Gap of a frustration-free condensate with 3 modes

N bosons with annihilators a, b, c have the Hamiltonian H/N, where H = B₁†B₁ + B₂†B₂ + 2B₃†B₃ + B₄†B₄ + 2B₅†B₅ and
B₁ = a² − c²
B₂ = ab − bc
B₃ = ac − c²
B₄ = b² − bc
B₅ = b² − c²
Bound the least nonzero level Δ as N → ∞.

All bounds are rounded outwards (lower ones down, upper ones up). The percentage width comes from the printed bounds.

H is a sum of positive terms hᵢⱼ, one for each pair of particles. On monomials in the creation operators it acts by differentiation, and is an integer matrix. Two particles: H = [[2,0,0,0,0,−2], [0,1,0,0,−1,0], [0,0,2,0,0,−4], [0,0,0,6,−1,−4], [0,−1,0,−2,2,0], [−2,0,−2,−4,0,10]] on a²,ab,ac,b²,bc,c². So a pair term has norm at most 13.307.

Upper bounds. A condensate φ on which every B vanishes has zero energy. Move one boson to an eigenvector of the weighted sum of ∇B∇Bᵀ/|φ|². That state is an eigenstate of H/N up to an error of order 1/√N, so each nonzero eigenvalue x is at least Δ. For example, by amplitudes a:b:c,
1:1:1 has [[7,0,−7], [0,9,−9], [−7,−9,16]]/3, x(3x² − 32x + 63) = 0, so Δ ≤ (16 − √67)/3 ≤ 2.60489.

Lower bounds. H² sums products of pair terms that coincide (≥ 0), share one particle (T) or are disjoint (R ≥ 0). If T + tR ≥ κH for n particles and some fixed t, averaging over the n-subsets of N particles gives T + tR(n − 3)/(N − 3) ≥ κH(N − 2)/(n − 2). For large N the left side is at most H², so Δ ≥ κ/(n − 2). For n = 3, κ is the least generalized eigenvalue away from the zero mode. On the class of connected states on which H acts:
a³,a²b,a²c,ab²,abc,ac²,b³,b²c,bc²,c³: H = [[6,0,0,0,0,−2,0,0,0,0], [0,4,0,0,−1,0,0,0,−2,0], [0,0,6,0,0,−4,0,0,0,−6], [0,0,0,8,−1,−4,0,−2,0,0], [0,−2,0,−2,5,0,0,0,−6,0], [−6,0,−4,−4,0,14,0,0,0,−12], [0,0,0,0,0,0,18,−2,−4,0], [0,0,0,−2,0,0,−6,10,−2,−12], [0,−2,0,0,−3,0,−12,−2,14,0], [0,0,−2,0,0,−4,0,−4,0,30]], T = [[24,0,0,0,0,−16,0,0,0,24], [0,10,0,0,−4,0,0,4,−6,0], [0,0,32,0,0,−16,0,16,0,−96], [0,0,0,28,−5,−24,6,−30,10,72], [0,−8,0,−10,26,0,24,14,−56,0], [−48,0,−16,−24,0,136,0,40,0,−360], [0,0,0,2,4,0,222,−32,−60,24], [0,4,16,−30,7,40,−96,100,−16,−288], [0,−6,0,10,−28,0,−180,−16,128,0], [24,0,−32,24,0,−120,24,−96,0,624]], κ = 0.7014
So Δ ≥ 0.701.

Lower bounds on Δ as n grows. Knabe's version uses only the n-particle gap ε and the pair term's norm, and the other columns are κ/(n − 2):
n | largest matrix | gap ε of H ≥ | Knabe (ε − 13.307)/(n − 2) | t = 0 | t = 1 | t = 100 | seconds
3 | 10 | 1.526 | none | 0.701 | 0.701 | 0.701 | 0.02
4 | 15 | 3.049 | none | 0.815 | 1.08 | 2.556 | 0.02
5 | 21 | 5.078 | none | 0.867 | 1.39 | 2.590 | 0.02
7 | 36 | 10.68 | none | 0.922 | 1.95 | 2.5992 | 0.03
10 | 66 | 22.75 | 1.18 | 0.960 | 2.41 | 2.6018 | 0.04
15 | 136 | 36.01 | 1.74 | 0.986 | 2.49 | 2.6031 | 0.1
25 | 351 | 62.1 | 2.12 | 1.00 | 2.545 | 2.60391 | 0.6

So 2.60391 ≤ Δ ≤ 2.60489, a width of 0.038% of the upper bound. A worst state (uncertified) at n = 25, t = 100 has mean composition 34:34:32%, against 33:33:33% (100% in all before rounding) for the best condensate above.